TM gap above band 1 of a centred rectangular photonic crystal of round rods, with plane group c2mm

Light in the plane of an infinite crystal obeys −∇²E = (2πν)² εE, for the field perpendicular to the plane, where ν is 1 over the vacuum wavelength. The cell is spanned by perpendicular vectors of lengths 1 and 1.25, with the extra translation (1/2, 1/2). With centres in fractional coordinates, ε = 16 in a disc of radius 0.13 centred at (0, 0); and ε = 1 elsewhere. Bound max ν₁(k) and min ν₂(k) over the Brillouin zone.

Bounds, including that on |k|, are rounded outwards (lower ones down, upper ones up). So are the percentages that bound gap/midgap, which come from the printed bounds on ν.

Wave vectors are listed in the reciprocal basis, so exp(2πi G·r) is periodic for integers G = (h, j) with h + j even, and |G|² = h² + 0.64j². The discs fill f = 2×π×0.13²/1.25 ≈ 0.084949 of the cell. So ε has mean 2.274 and Fourier coefficients 15 × f F S, where F = 2J₁(x)/x at x = 2π|G| × radius, and S is the mean of exp(−2πi G·r) over the centres. These are the first few, with each entry calculated from unrounded values:

G | G² | x | F | S | coefficient
(1, 1) | 1.64 | 1.05 | 0.869 | 1 | 1.108
(0, 2) | 2.56 | 1.31 | 0.801 | 1 | 1.021
(2, 0) | 4 | 1.63 | 0.702 | 1 | 0.894
(2, 2) | 6.56 | 2.09 | 0.544 | 1 | 0.693
(1, 3) | 6.76 | 2.12 | 0.533 | 1 | 0.679
(3, 1) | 9.64 | 2.54 | 0.385 | 1 | 0.490
(0, 4) | 10.24 | 2.61 | 0.357 | 1 | 0.455

Write [g] for a function's matrix in the kept plane waves. Ritz's method, with [ε], gives upper bounds. By Cauchy–Schwarz, multiplication by a positive g is at least the operator that is [1/g]⁻¹ on those waves and 0 on the rest. Apply that to g = c − ε, with a constant c > 16. The omitted waves then decouple and see ε = c. So replacing [ε] by c − [1/g]⁻¹ gives lower bounds, so long as each omitted wave has |k + G|² ≥ cν².

For example, at k = (1/2, 1/2) keep the two waves with |k + G|² = 0.41, the next having 1.69. The better standing wave puts 0.0849 + 0.0738 of its square in the discs, so ν₁² ≤ 0.41/(0.1587×16 + 0.8413×1), or ν₁ ≤ 0.349. For ν = 0.26, c ≈ 25.00, and the replacement's larger eigenvalue is c − 1/(0.1587×0.11111 + 0.8413×0.041667) ≈ 6.020, at most |k|²/ν² ≈ 6.065. So ν₁ ≥ 0.26 there.

Symmetry and time reversal leave 1/4 of the zone, a quadrilateral with corners Γ = (0, 0), (0, 1), (41/50, 0) and (9/50, 1). There |k| ≤ 0.820, so c = (least omitted |G| − 0.820)²/0.7², rounded down, serves up to ν = 0.7. Where a coarse search puts the edges:

waves | next G² | c | ν₁ at (0, 1) | ν₂ at (1/2, 1/2) | time
17 | 9.64 | 10.6 | ≤ 0.347, no lower bound | ≤ 0.576, no lower bound | 4 ms
41 | 23.04 | 32.3 | [0.330, 0.342] | [0.543, 0.563] | 10 ms
131 | 66.56 | 109 | [0.3401, 0.3416] | [0.5571, 0.5595] | 38 ms
349 | 179.84 | 323 | [0.34120, 0.34151] | [0.55867, 0.55908] | 0.3 s

With 349 waves, the symmetry points and corners have:

k | vacuum ν² | ν₁ | ν₂
Γ | 0, 41/25 (×4) | [0.000, 0.001] | [0.654, 0.655]
(1/2, 1/2) | 0.41 (×2) | [0.305, 0.306] | [0.558, 0.560]
(0, 1) | 16/25 (×2) | [0.341, 0.342] | [0.631, 0.633]
(41/50, 0) | 0.67 (×3) | [0.338, 0.339] | [0.641, 0.642]

The quadratic form is convex in k. So on a triangle, the top Ritz value in the centre's lowest state is greatest at a corner, and bounds ν₁ from above. Five triangles give ν₁ ≤ 0.4027:

corners | its ν there
Γ, (0, 1), (9/50, 1) | 0.2174, 0.3956, 0.4027
Γ, (41/100, 0), (1/2, 1/2) | 0.0805, 0.2506, 0.3808
Γ, (1/2, 1/2), (9/100, 1/2) | 0.0801, 0.3810, 0.2508
(9/100, 1/2), (1/2, 1/2), (9/50, 1) | 0.2859, 0.3202, 0.3764
(41/100, 0), (41/50, 0), (1/2, 1/2) | 0.2842, 0.3748, 0.3214

For ν₂, take the lower-bound form, replace it by its tangent in k at the centre, and add a large penalty, of rank one, on its own lowest state there. The least eigenvalue is then at most ν₂², and concave in k, so it's least at a corner. Five triangles give ν₂ ≥ 0.4867, as the worst cell keeps the better bound that the same test gave on a larger cell, from which it was cut:

corners | its ν there | bound kept from a larger cell
Γ, (0, 1), (9/100, 1/2) | 0.5434, 0.5314, 0.6128 | –
Γ, (41/100, 0), (1/2, 1/2) | 0.5867, 0.5926, 0.4566 | 0.4867 on Γ, (41/50, 0), (1/2, 1/2)
Γ, (1/2, 1/2), (9/50, 1) | 0.4876, 0.4938, 0.5481 | –
(9/100, 1/2), (0, 1), (9/50, 1) | 0.5483, 0.6171, 0.6268 | –
(41/100, 0), (41/50, 0), (1/2, 1/2) | 0.5675, 0.6130, 0.5060 | –

Now bisect the worst cell repeatedly, each half keeping its parent's bound if that is better.

triangles | max ν₁ ≤ | min ν₂ ≥ | gap/midgap ≥ | time
2 + 2 | 0.4466 | 0.3849 | not proved | 0.2 s
5 + 5 | 0.4027 | 0.4867 | 18.8% | 0.5 s
20 + 20 | 0.3514 | 0.5456 | 43.2% | 1.9 s
80 + 80 | 0.3416 | 0.5586 | 48.2% | 7.8 s

So 0.3416 < ν < 0.5586 has no TM mode. Conversely ν₁ ≥ 0.3412 at (0, 1) and ν₂ ≤ 0.55908 at (1/2, 1/2), which encloses both edges and limits the ratio to 48.5%. Before rounding, the cutoff's uncertainty in those two levels makes up nearly all of the enclosures' combined width. Those two Ritz states hold 92% and 39% of their electric energy where ε = 16.

TE modes fill this gap: band 1 runs from 0 at Γ to above 0.651 at (0, 1).

With 143 waves and other sizes:

radius | max ν₁ | min ν₂
0.115 | [0.365, 0.368] | [0.587, 0.591]
0.125 | [0.347, 0.350] | [0.567, 0.571]
0.135 | [0.332, 0.335] | [0.544, 0.548]
0.145 | [0.318, 0.321] | [0.521, 0.524]

Raising ε anywhere lowers every frequency, so 0.368 < ν < 0.521 stays free of TM modes even if each radius errs independently by up to 0.015.